Choosing operators to bound an observable: 6 electrons in 5 orbitals of acrolein with its H5–C1–C2–C3 dihedral at 70°

Acrolein (C₃H₄O, SMILES C=CC=O, with its heavy atoms numbered from the left), turned about its C1–C2 bond so that the dihedral H5–C1–C2–C3 is 70° (from 0°). Bond lengths in Å: C1–C2 1.33; C3–O 1.20. We keep 6 electrons in 5 delocalized RHF/cc-pVDZ orbitals, named by their main parts, and freeze the other 24. Filled in the mean field: 1 = sp(O), 2 = π(C3–O) + π(C1–C2), 3 = π(C3–O) − π(C1–C2). Empty: 4 = π*(C1–C2) − π*(C3–O), 5 = π*(C1–C2) + π*(C3–O).

Let a_p and b_p remove an up and a down electron from orbital p, and E_pq = a_p†a_q + b_p†b_q. Then H = Σ h_pq E_pq + ½ Σ (pq|rs) (E_pq E_rs − δ_qr E_ps) is defined by these rounded integrals, with h_pq = h_qp and (pq|rs) = (qp|rs) = (rs|pq). Any others are set to zero. That can drop small repulsion integrals, apart from their mean field, which we add to h. With that and the rounding, this H is only a model of the active space. Energies are in millihartree.
h11 = −3170, h22 = −2496, h33 = −1747, h44 = −1678, h55 = −1648, h12 = 4, h13 = 3, h14 = −4, h15 = −4, h23 = −350, h24 = −203, h25 = 200, h34 = −318, h35 = 104, h45 = 368
(11|11) = 883, (11|22) = 508, (11|33) = 254, (11|44) = 306, (11|55) = 332, (22|22) = 490, (22|33) = 290, (22|44) = 337, (22|55) = 391, (33|33) = 382, (33|44) = 360, (33|55) = 349, (44|44) = 382, (44|55) = 372, (55|55) = 430
(12|12) = 49, (13|13) = 17, (14|14) = 25, (15|15) = 23, (23|23) = 79, (24|24) = 74, (25|25) = 75, (34|34) = 94, (35|35) = 65, (45|45) = 129
(11|12) = −4, (11|13) = −3, (11|14) = 7, (11|23) = 161, (11|24) = 126, (11|25) = −107, (11|34) = 116, (11|35) = −68, (11|45) = −150, (22|15) = 2, (22|23) = 97, (22|24) = 31, (22|25) = −19, (22|34) = 84, (22|35) = −18, (22|45) = −120, (33|14) = −2, (33|23) = −40, (33|24) = −3, (33|25) = −18, (33|34) = −15, (33|35) = 25, (33|45) = 62, (44|23) = −11, (44|25) = 6, (44|34) = −20, (44|35) = −6, (44|45) = 17, (55|14) = −2, (55|15) = 2, (55|24) = −36, (55|25) = 19, (55|34) = 41, (55|35) = 37, (55|45) = −31
(12|13) = 28, (12|14) = 34, (12|15) = −31, (13|14) = 20, (13|15) = −19, (14|15) = −24, (14|23) = 2, (14|24) = 2, (14|25) = −2, (14|45) = −2, (15|45) = −2, (23|24) = 47, (23|25) = −24, (23|34) = 40, (23|35) = −39, (23|45) = −80, (24|25) = −56, (24|35) = −46, (24|45) = −9, (25|34) = −33, (25|35) = 4, (25|45) = −16, (34|35) = 34, (34|45) = −59, (35|45) = 27

E₀ is the lowest energy of this finite-basis H for 6 electrons with total spin 0. ⟨H⟩ is linear in the moments γ_pq = ⟨E_pq⟩ and Γ(pq|rs) = ⟨E_pq E_rs⟩ − δ_qr γ_ps, the spin-free one- and two-electron reduced density matrices (RDMs). As H is real, we can take the state to be real, with γ_pq = γ_qp and Γ(pq|rs) = Γ(rs|pq) = Γ(qp|sr). Minimizing ⟨H⟩ over all values of the moments that meet a chosen set of necessary conditions is a semidefinite program, and gives a lower bound (the variational 2-RDM method, or bootstrap).

Our operators are the excitations E_pq, the triplet excitations M_pq = √6 b_p†a_q, the singlet pairs S_pq = b_q a_p + b_p a_q, the triplet pairs T_pq = √6 a_q a_p, the hole pairs S† and T†, and c_p = √2 a_p and c†. The square roots only clear fractions. Averaging a state over all directions of its spin leaves γ and Γ unchanged, so we always do so, for trial states too. Then γ and Γ determine the averages of our operators' products. Normal ordering gives
⟨E_pq†E_rs⟩ = δ_pr γ_qs + Γ(qp|rs)
⟨M_pq†M_rs⟩ = 3δ_pr γ_qs − Γ(qp|rs) − 2Γ(qs|rp)
⟨S_pq†S_rs⟩ = Γ(pr|qs) + Γ(ps|qr)
⟨T_pq†T_rs⟩ = Γ(pr|qs) − Γ(ps|qr)
For holes, add 2δ_pq w_rs + 2δ_rs w_pq − δ_ps w_rq − δ_rq w_ps to each Γ(pq|rs), where w = δ − γ.

The N-representability conditions that we impose are:
- Sum rules, two for the number of electrons and one for the total spin: Σ γ_pp = 6, Σ_r Γ(pq|rr) = 5γ_pq and Σ_r Γ(pr|rq) = −γ_pq.
- Box bounds: 0 ≤ γ_pp ≤ 2, 0 ≤ Γ(pp|qq) ≤ 4, and any other γ is within ±1 and Γ within ±2.
- ⟨A†A⟩ ≥ 0 for each single operator A above.
- The square O†O has ⟨O†O⟩ ≥ 0 for every real combination O of the operators in a chosen basis, so that their moment matrix ⟨A†B⟩ is positive semidefinite. It has a block for each type of operator, and the constant 1 counts as type E. Complete blocks give the P (S, T), Q (S†, T†) and G (E, M) conditions.

This H is small enough to diagonalize, so we do that first. To make a trial state, we take the main kets of the exact lowest state, and optimize and round their amplitudes. This trial state, which we don't normalize, gives an upper bound. In its kets, pq creates the singlet pair a_p†b_q† + a_q†b_p†, and pp creates a_p†b_p†.
ψ = 200|11 22 33⟩ − 38|11 22 44⟩ − 16|11 33 44⟩ − 15|11 33 55⟩ − 14|11 22 45⟩ − 14|11 23 45⟩ − 13|11 22 55⟩ + 13|11 33 45⟩ − 8|11 22 34⟩ + 7|11 44 55⟩ − 5|11 24 33⟩ − 4|11 25 34⟩ + 3|11 25 33⟩ + 2|11 23 44⟩ + 2|11 34 55⟩ − 2|11 35 44⟩ − 2|22 33 44⟩ + 2|22 33 45⟩ − 2|22 33 55⟩
Its energy is U ≈ −9209.688, and its correlation energy, counted from its first ket, is 57. The orbitals hold 2.00, 1.94, 1.89, 0.12 and 0.05 electrons. By the gap we mean U minus the lower bound, and by a gain or loss a rise or fall of the lower bound. We also solve with complete blocks beforehand, and use that bound and E₀ to judge our progress and decide when to stop.

We want to bound X = γ55 in the lowest state with this number and spin. It is the number of electrons in orbital 5, and is 0.053 in ψ. That lowest state has ⟨H⟩ ≤ U, so we add that to the conditions, and find the least and the greatest X that they allow. We start from 79 operators, add 1 by a greedy search for the energy's bound, and drop 25 that add little to it. That gives this basis:
Block E: all but E11, E12, E13, E15, E21, E31, E41 and E51
Block M: all but M11, M12, M13, M14, M15, M21, M31, M32, M41 and M51
Block S: S22, S25, S33, S34, S35, S44, S55
Block S†: all but S12†, S13†, S14† and S15†
Block c†: all but c4†

We first find the interval that complete blocks allow, so that we can stop if ours gets nearly as narrow. At each step we look for single operators or groups of up to three that would rule out the solution at either end, and shortlist them by cheap estimates that use ψ. We try each candidate by solving for both ends again, and keep the one that narrows the interval most per operator. Those that we show or work through are picked afterwards: the winner, the best for each end and for the energy, and a sample that favours the better ones. We give each with the lowest eigenvalue that its block would have at each end's solution, and with what it would gain for the energy's own lower bound. The ends are rounded outwards, and their rises and falls follow from the rounded ends. Choices are made before rounding, and ties or very near ties are broken arbitrarily. Gains, losses and computed bounds follow from the rounded gaps, so a very small gain or loss shows as zero. Moments, matrix entries, weights and other diagnostics are each rounded from unrounded values, so they can disagree in the last digits, or show as zero when small. Numbers are computed in floating point unless they are called proved. Proved bounds are also rounded outwards, and the proof rounds U up. By the minimizer we mean the optimal moments, taken near their analytic centre if they aren't unique.

Step 1. Now 0.000 ≤ X ≤ 0.344, and the gap is 64.8. We try 18 candidates, and show 10.
The solution with the greatest X has Γ(15|55) = −2 (0.00 in ψ; coefficient 4 in ⟨H⟩, counting every term with this moment), γ11 = 1.98, γ15 = 0.15, γ55 = 0.34, Γ(11|55) = 0.67, Γ(15|51) = −0.32 and Γ(55|55) = 0.25. For O = M55 − 0.7 M51,
⟨O†O⟩ = [3γ55 − 3Γ(55|55)] + 0.49[3γ11 − 2Γ(11|55) − Γ(15|51)] − 1.4[3γ15 − 3Γ(15|55)] = 0.27 + 2.41 − 9.03 = −6.35, against 3.0 in ψ.
add | eigenvalue at the least X | at the greatest | rise of the least X | fall of the greatest | gain for the energy
E15 | −4.4 | −4.6 | 0.000 | 0.109 | 32.6
E51 | −3.4 | −3.8 | 0.000 | 0.099 | 30.4
M15 | −8.8 | −9.2 | 0.000 | 0.080 | 24.4
M21 | −5.4 | −5.4 | 0.000 | 0.065 | 20.2
M51 | −6.6 | −7.1 | 0.000 | 0.059 | 19.1
S14 | −3.7 | −3.7 | 0.000 | 0.024 | 7.8
S15 | −4.0 | −3.9 | 0.000 | 0.023 | 7.9
S13† | −4.6 | −4.8 | 0.000 | 0.039 | 12.0
S14† | −2.7 | −3.2 | 0.000 | 0.027 | 8.3
S15† | −4.4 | −5.0 | 0.000 | 0.050 | 15.8
We keep E15.

Step 2. Now 0.000 ≤ X ≤ 0.235, and the gap is 32.2. We try 24 candidates, and show 7.
The solution with the greatest X has Γ(11|12) = 2 (0.00 in ψ; coefficient −8 in ⟨H⟩), γ11 = 1.99, γ12 = −0.03, γ22 = 1.85, Γ(11|11) = 1.99, Γ(11|22) = 3.68 and Γ(12|21) = −1.84. For O = S11† − S12†,
⟨O†O⟩ = [4 − 4γ11 + 2Γ(11|11)] + [2 − γ11 − γ22 + Γ(11|22) + Γ(12|21)] − 2[2Γ(11|12) − 2γ12] = 0.02 + 0.00 − 8.12 = −8.10, against less than 0.01 in ψ.
add | at the least | at the greatest | rise | fall | energy
E11, E12, E31 | −3.4 | −3.4 | 0.026 | 0.122 | 27.9
E21 | −1.2 | −1.1 | 0.007 | 0.060 | 15.8
M11, M12, M13 | −10 | −10 | 0.027 | 0.125 | 28.2
S12† | −4.7 | −4.7 | 0.007 | 0.062 | 16.2
M12 | −3.9 | −3.9 | 0.007 | 0.062 | 16.0
M14 | −0.89 | −0.95 | 0.000 | 0.000 | 0.0
M21 | −4.2 | −3.9 | 0.007 | 0.061 | 15.9
We keep S12†, which puts a singlet pair into sp(O) and π(C3–O) + π(C1–C2).

Step 3. Now 0.007 ≤ X ≤ 0.173, and the gap is 16.03. We try 21 candidates, and show 6.
The solution with the greatest X has Γ(11|13) = 2 (0.00 in ψ; coefficient −6 in ⟨H⟩), γ11 = 1.99, γ13 = −0.04, γ33 = 1.80, Γ(11|11) = 1.99, Γ(11|33) = 3.59 and Γ(13|31) = −1.80. For O = M11 + M13,
⟨O†O⟩ = [3γ11 − 3Γ(11|11)] + [3γ33 − 2Γ(11|33) − Γ(13|31)] + 2[3γ13 − 3Γ(11|13)] = 0.00 + 0.02 − 12.24 = −12.22, against less than 0.1 in ψ.
add | at the least | at the greatest | rise | fall | energy
E11, E13 | −2.6 | −2.5 | 0.020 | 0.063 | 12.11
E31 | −1.6 | −1.5 | 0.020 | 0.061 | 11.89
M11, M13 | −7.4 | −7.5 | 0.020 | 0.063 | 12.10
M21 | −0.56 | −0.33 | 0.000 | 0.000 | 0.00
S13† | −4.9 | −4.9 | 0.021 | 0.066 | 12.35
S14† | −0.61 | −0.59 | 0.000 | 0.001 | 0.07
We keep S13†, which puts a singlet pair into sp(O) and π(C3–O) − π(C1–C2).

Step 4. Now 0.0283 ≤ X ≤ 0.1063, and the gap is 3.68. We try 21 candidates, and show 8.
The solution with the greatest X has Γ(11|22) = 3.81 (3.89 in ψ) and Γ(11|33) = 3.71 (3.78 in ψ). For A = S14†, B = S12† and C = S13†,
⟨A†A⟩ = 2 − γ11 − γ44 + Γ(11|44) + Γ(14|41) = 0
⟨A†B⟩ = −γ24 + Γ(11|24) + Γ(12|41) = −0.004, ⟨B†B⟩ = 2 − γ11 − γ22 + Γ(11|22) + Γ(12|21) = 0.001
⟨A†C⟩ = −γ34 + Γ(11|34) + Γ(13|41) = −0.005, ⟨B†C⟩ = −γ23 + Γ(11|23) + Γ(12|31) = −0.001, ⟨C†C⟩ = 2 − γ11 − γ33 + Γ(11|33) + Γ(13|31) = 0.003
So O = A + 0.7B + 0.7C has ⟨O†O⟩ = −0.012, against 0.0004 in ψ.
add | at the least | at the greatest | rise | fall | energy
M32 | −0.0084 | −0.056 | 0.0006 | 0.0043 | 0.30
M41 | −0.00062 | −0.0010 | 0.0001 | 0.0001 | 0.02
S11 | −0.0016 | −0.0026 | 0.0002 | 0.0002 | 0.04
S13 | −0.00015 | −0.00034 | 0.0000 | 0.0001 | 0.01
S23 | −0.00065 | −0.0059 | 0.0001 | 0.0004 | 0.03
S23, S45 | −0.0037 | −0.025 | 0.0004 | 0.0068 | 0.37
S45 | −0.00031 | −0.015 | 0.0000 | 0.0020 | 0.12
S14† | −0.012 | −0.013 | 0.0008 | 0.0010 | 0.19
We keep M32, which moves an electron from π(C3–O) + π(C1–C2) to π(C3–O) − π(C1–C2) and flips its spin.

Step 5. Now 0.0289 ≤ X ≤ 0.1020, and the gap is 3.38. We try 22 candidates, and show 10.
The solution with the greatest X has Γ(15|51) = −0.10 (−0.05 in ψ; coefficient 23 in ⟨H⟩) and Γ(14|41) = −0.137 (−0.116 in ψ; coefficient 25 in ⟨H⟩). For A = E14, B = E15 and C = E41,
⟨A†A⟩ = γ44 + Γ(14|41) = 0.0034
⟨A†B⟩ = γ45 + Γ(14|51) = 0.00241, ⟨B†B⟩ = γ55 + Γ(15|51) = 0.0036
⟨A†C⟩ = Γ(14|14) = −0.042, ⟨B†C⟩ = Γ(14|15) = 0.039, ⟨C†C⟩ = γ11 + Γ(14|41) = 1.86
So O = A − B + 0.04C has ⟨O†O⟩ = −0.0013, against 0.0015 in ψ.
add | at the least | at the greatest | rise | fall | energy
E41 | −0.0017 | −0.0025 | 0.0006 | 0.0012 | 0.15
M14 | −0.0020 | −0.024 | 0.0000 | 0.0000 | 0.00
M15 | −0.0086 | −0.033 | 0.0000 | 0.0001 | 0.01
M41 | −0.00057 | −0.00090 | 0.0001 | 0.0001 | 0.02
S11 | −0.0016 | −0.0026 | 0.0002 | 0.0002 | 0.04
S23, S24, S45 | −0.0057 | −0.022 | 0.0008 | 0.0070 | 0.49
S24 | −0.0038 | −0.0064 | 0.0005 | 0.0035 | 0.30
S45 | −0.000065 | −0.0082 | 0.0000 | 0.0007 | 0.05
S14† | −0.012 | −0.013 | 0.0008 | 0.0011 | 0.19
T12†, T14† | −0.0025 | −0.0030 | 0.0002 | 0.0001 | 0.03
We keep S24.

Step 6. Now 0.0294 ≤ X ≤ 0.0985, and the gap is 3.08. We try 23 candidates, and show 11.
The solution with the greatest X has Γ(15|51) = −0.10 (−0.05 in ψ; coefficient 23 in ⟨H⟩) and Γ(14|41) = −0.136 (−0.116 in ψ; coefficient 25 in ⟨H⟩). For A = E15, B = E14 and C = E51,
⟨A†A⟩ = γ55 + Γ(15|51) = 0.0029
⟨A†B⟩ = γ45 + Γ(14|51) = 0.00224, ⟨B†B⟩ = γ44 + Γ(14|41) = 0.0033
⟨A†C⟩ = Γ(15|15) = −0.038, ⟨B†C⟩ = Γ(14|15) = 0.038, ⟨C†C⟩ = γ11 + Γ(15|51) = 1.90
So O = A − 0.9B + 0.04C has ⟨O†O⟩ = −0.0012, against 0.0017 in ψ.
add | at the least | at the greatest | rise | fall | energy
E41 | −0.0018 | −0.0025 | 0.0007 | 0.0013 | 0.17
E51 | −0.0012 | −0.0023 | 0.0005 | 0.0009 | 0.12
M13 | −0.015 | −0.026 | 0.0000 | 0.0000 | 0.00
M14 | −0.0022 | −0.020 | 0.0000 | 0.0000 | 0.00
M15 | −0.012 | −0.030 | 0.0000 | 0.0001 | 0.00
S11 | −0.0014 | −0.0023 | 0.0002 | 0.0001 | 0.03
S23, S45 | −0.0031 | −0.018 | 0.0003 | 0.0035 | 0.19
S45 | −0.00054 | −0.011 | 0.0001 | 0.0022 | 0.09
S14† | −0.011 | −0.014 | 0.0007 | 0.0009 | 0.15
T12†, T23† | −0.0036 | −0.000026 | 0.0000 | 0.0000 | 0.00
T24†, T25†, T34† | −0.0036 | −0.024 | 0.0002 | 0.0012 | 0.13
We keep S45.

Step 7. Now 0.0295 ≤ X ≤ 0.0963, and the gap is 2.985. We try 24 candidates, and show 6.
The solution with the greatest X has Γ(45|54) = −0.007 (0.026 in ψ; coefficient 129 in ⟨H⟩) and Γ(24|35) = 0.21 (0.17 in ψ; coefficient −92 in ⟨H⟩). For A = S45, B = S23, C = S22 and D = S33,
⟨A†A⟩ = Γ(44|55) + Γ(45|54) = 0.0676
⟨A†B⟩ = Γ(24|35) + Γ(25|34) = 0.2247, ⟨B†B⟩ = Γ(22|33) + Γ(23|32) = 1.81
⟨A†C⟩ = 2Γ(24|25) = 0.306, ⟨B†C⟩ = 2Γ(22|23) = 0.02, ⟨C†C⟩ = 2Γ(22|22) = 3.80
⟨A†D⟩ = 2Γ(34|35) = −0.255, ⟨B†D⟩ = 2Γ(23|33) = −0.03, ⟨C†D⟩ = 2Γ(23|23) = 0.07, ⟨D†D⟩ = 2Γ(33|33) = 3.68
So O = A − 0.12B − 0.08C + 0.07D has ⟨O†O⟩ = −0.0025, against 0.0021 in ψ.
add | at the least | at the greatest | rise | fall | energy
E12 | −0.0023 | −0.0068 | 0.0000 | 0.0006 | 0.046
E41 | −0.0018 | −0.0021 | 0.0007 | 0.0012 | 0.160
M41 | −0.00044 | −0.0010 | 0.0001 | 0.0001 | 0.015
S23 | −0.0030 | −0.010 | 0.0002 | 0.0013 | 0.092
T12†, T15† | 0.0004 | −0.0051 | 0.0000 | 0.0004 | 0.000
T14†, T15† | 0.0002 | −0.0055 | 0.0000 | 0.0003 | 0.025
We keep E41.

Step 8. Now 0.0302 ≤ X ≤ 0.0951, and the gap is 2.825. We try 22 candidates, and show 9.
The solution with the greatest X has γ55 = 0.10 (0.05 in ψ) and Γ(15|51) = −0.09 (−0.05 in ψ; coefficient 23 in ⟨H⟩). For A = S15† and B = S25†,
⟨A†A⟩ = 2 − γ11 − γ55 + Γ(11|55) + Γ(15|51) = 0
⟨A†B⟩ = −γ12 + Γ(12|55) + Γ(15|52) = −0.021, ⟨B†B⟩ = 2 − γ22 − γ55 + Γ(22|55) + Γ(25|52) = 0.017
So O = A + 0.7B has ⟨O†O⟩ = −0.021, against 0.012 in ψ.
add | at the least | at the greatest | rise | fall | energy
E51 | −0.0010 | −0.0016 | 0.0005 | 0.0008 | 0.116
M12 | −0.027 | −0.049 | 0.0000 | 0.0000 | 0.003
M13 | −0.023 | −0.047 | 0.0000 | 0.0000 | 0.003
M31 | −0.00017 | −0.00046 | 0.0000 | 0.0000 | 0.000
M51 | −0.00041 | −0.0027 | 0.0000 | 0.0000 | 0.000
S23 | −0.0032 | −0.010 | 0.0002 | 0.0013 | 0.102
S14† | −0.011 | −0.015 | 0.0006 | 0.0006 | 0.111
S15† | −0.0088 | −0.020 | 0.0000 | 0.0004 | 0.003
T13†, T23† | −0.027 | −0.021 | 0.0000 | 0.0000 | 0.002
We keep S23, which takes a singlet pair from π(C3–O) + π(C1–C2) and π(C3–O) − π(C1–C2).

Step 9. Now 0.0304 ≤ X ≤ 0.0938, and the gap is 2.723. We try 22 candidates, and show 8.
The solution with the greatest X has γ22 = 1.916 (1.944 in ψ), Γ(12|22) = 0.016 (0.000 in ψ; coefficient 0 in ⟨H⟩), Γ(11|22) = 3.827, Γ(12|21) = −1.914 and Γ(22|22) = 1.904. For O = M12 + 0.7 M22,
⟨O†O⟩ = [3γ22 − 2Γ(11|22) − Γ(12|21)] + 0.49[3γ22 − 3Γ(22|22)] − 4.2Γ(12|22) = 0.008 + 0.018 − 0.067 = −0.041, against 0.026 in ψ.
add | at the least | at the greatest | rise | fall | energy
E51 | −0.0010 | −0.0018 | 0.0006 | 0.0010 | 0.145
M12 | −0.027 | −0.049 | 0.0000 | 0.0000 | 0.003
M15 | −0.017 | −0.044 | 0.0001 | 0.0002 | 0.021
M51 | −0.00048 | −0.0033 | 0.0000 | 0.0000 | 0.000
S12 | −0.000037 | −0.00010 | 0.0000 | 0.0000 | 0.004
S14† | −0.011 | −0.016 | 0.0007 | 0.0011 | 0.146
T12†, T13† | −0.0027 | −0.0011 | 0.0002 | 0.0000 | 0.035
T12†, T15† | 0.0010 | −0.0051 | 0.0000 | 0.0004 | 0.000
We keep S14†.

Step 10. Now 0.0311 ≤ X ≤ 0.0927, and the gap is 2.577. We try 23 candidates, and show 8.
The solution with the greatest X has Γ(15|51) = −0.09 (−0.05 in ψ; coefficient 23 in ⟨H⟩) and Γ(14|41) = −0.132 (−0.116 in ψ; coefficient 25 in ⟨H⟩). For A = E14, B = E15, C = E51 and D = E41,
⟨A†A⟩ = γ44 + Γ(14|41) = 0.0025
⟨A†B⟩ = γ45 + Γ(14|51) = 0.00105, ⟨B†B⟩ = γ55 + Γ(15|51) = 0.0025
⟨A†C⟩ = Γ(14|15) = 0.034, ⟨B†C⟩ = Γ(15|15) = −0.036, ⟨C†C⟩ = γ11 + Γ(15|51) = 1.91
⟨A†D⟩ = Γ(14|14) = −0.031, ⟨B†D⟩ = Γ(14|15) = 0.034, ⟨C†D⟩ = Γ(14|51) = −0.01, ⟨D†D⟩ = γ11 + Γ(14|41) = 1.87
So O = A − B − 0.04C + 0.03D has ⟨O†O⟩ = −0.0018, against 0.0012 in ψ.
add | at the least | at the greatest | rise | fall | energy
E13 | −0.018 | −0.033 | 0.0000 | 0.0002 | 0.014
E51 | −0.00094 | −0.0016 | 0.0005 | 0.0009 | 0.122
M13 | −0.034 | −0.053 | 0.0000 | 0.0000 | 0.002
M15 | −0.044 | −0.064 | 0.0000 | 0.0003 | 0.032
S12 | −0.000044 | −0.000022 | 0.0000 | 0.0000 | 0.002
S15† | −0.021 | −0.039 | 0.0003 | 0.0027 | 0.183
T12†, T13†, T23† | −0.030 | −0.028 | 0.0003 | 0.0001 | 0.041
T14†, T15† | 0.0001 | −0.0035 | 0.0000 | 0.0002 | 0.015
We keep S15†.

Step 11. Now 0.0314 ≤ X ≤ 0.0900, and the gap is 2.394. We try 23 candidates, and show 8.
The solution with the greatest X has γ22 = 1.917 (1.944 in ψ) and Γ(12|51) = −0.033 (−0.021 in ψ; coefficient −62 in ⟨H⟩). For A = E12, B = E14, C = E15 and D = E41,
⟨A†A⟩ = γ22 + Γ(12|21) = 0.0000
⟨A†B⟩ = γ24 + Γ(12|41) = 0.00094, ⟨B†B⟩ = γ44 + Γ(14|41) = 0.0022
⟨A†C⟩ = γ25 + Γ(12|51) = −0.00050, ⟨B†C⟩ = γ45 + Γ(14|51) = 0.0007, ⟨C†C⟩ = γ55 + Γ(15|51) = 0.0016
⟨A†D⟩ = Γ(12|14) = −0.001, ⟨B†D⟩ = Γ(14|14) = −0.028, ⟨C†D⟩ = Γ(14|15) = 0.030, ⟨D†D⟩ = γ11 + Γ(14|41) = 1.87
So O = A − 0.6B + 0.6C − 0.02D has ⟨O†O⟩ = −0.0015, against 0.0012 in ψ.
add | at the least | at the greatest | rise | fall | energy
E12 | −0.00030 | −0.0017 | 0.0000 | 0.0002 | 0.015
E13 | −0.00091 | −0.00093 | 0.0001 | 0.0000 | 0.003
E21 | −0.00017 | −0.00020 | 0.0000 | 0.0001 | 0.002
E51 | −0.00088 | −0.0012 | 0.0005 | 0.0010 | 0.109
M15 | −0.014 | −0.027 | 0.0001 | 0.0005 | 0.051
M21 | −0.000030 | −0.00025 | 0.0000 | 0.0000 | 0.002
T12†, T13† | −0.0024 | −0.0063 | 0.0002 | 0.0008 | 0.084
T25†, T34†, T35† | −0.0029 | −0.019 | 0.0001 | 0.0005 | 0.045
We keep E51.

Step 12. Now 0.0319 ≤ X ≤ 0.0890, and the gap is 2.285. We try 21 candidates, and show 6.
add | at the least | at the greatest | rise | fall | energy
E21 | −0.00014 | −0.00010 | 0.0000 | 0.0000 | 0.001
M41 | −0.000078 | −0.000071 | 0.0001 | 0.0000 | 0.002
M51 | −0.00041 | −0.0013 | 0.0001 | 0.0002 | 0.027
S11 | −0.0012 | −0.0016 | 0.0002 | 0.0005 | 0.047
S12 | −0.000032 | −0.000037 | 0.0000 | 0.0000 | 0.001
S14 | −0.00026 | −0.00048 | 0.0001 | 0.0000 | 0.006
We keep S11, which takes a singlet pair from sp(O).

Step 13. Now 0.0321 ≤ X ≤ 0.0885, and the gap is 2.238. We try 21 candidates, and show 8.
The solution with the greatest X has Γ(11|33) = 3.72 (3.78 in ψ) and Γ(11|22) = 3.83 (3.89 in ψ). For A = T13† and B = T12†,
⟨A†A⟩ = 6 − 3γ11 − 3γ33 + Γ(11|33) − Γ(13|31) = 0
⟨A†B⟩ = −3γ23 + Γ(11|23) − Γ(12|31) = −0.0071, ⟨B†B⟩ = 6 − 3γ11 − 3γ22 + Γ(11|22) − Γ(12|21) = 0.004
So O = A + 0.8B has ⟨O†O⟩ = −0.0088, against 0 in ψ.
add | at the least | at the greatest | rise | fall | energy
E12 | −0.00046 | −0.0013 | 0.0000 | 0.0001 | 0.006
M15 | −0.013 | −0.019 | 0.0001 | 0.0003 | 0.039
M31 | −0.000033 | −0.000026 | 0.0000 | 0.0000 | 0.000
M41 | −0.000091 | −0.000062 | 0.0000 | 0.0000 | 0.002
S12 | −0.000059 | −0.000051 | 0.0000 | 0.0000 | 0.002
S14 | −0.00024 | −0.00033 | 0.0000 | 0.0000 | 0.005
T12†, T13† | −0.0026 | −0.0054 | 0.0003 | 0.0006 | 0.085
T24†, T25†, T34† | −0.0019 | −0.018 | 0.0001 | 0.0006 | 0.080
We keep T12† and T13†.

We have added 14 operators. We stop here, because little is left to gain in this way. A greedy search for the energy's bound, in which we allow larger groups, would have added the same ones.
basis | least X | greatest X | energy's gap
chosen for X | 0.032 | 0.088 | 2.153
complete | 0.033 | 0.086 | 1.867

For a proof, we bound H + fX from below with our basis, where 1/|f| is about the multiplier of the energy condition at each end. The certificates, rounded to rational numbers and verified in exact arithmetic, prove that in every state with this number and spin:
⟨H⟩ + 210X ≥ −9202.89, so ⟨H⟩ ≤ −9209.68 gives X ≥ 0.032.
⟨H⟩ − 120X ≥ −9220.23, so ⟨H⟩ ≤ −9209.68 gives X ≤ 0.088.
So we have proved 0.032 ≤ X ≤ 0.088 in the lowest state of this H with this number and spin. The exact state from our earlier diagonalization has X ≈ 0.052.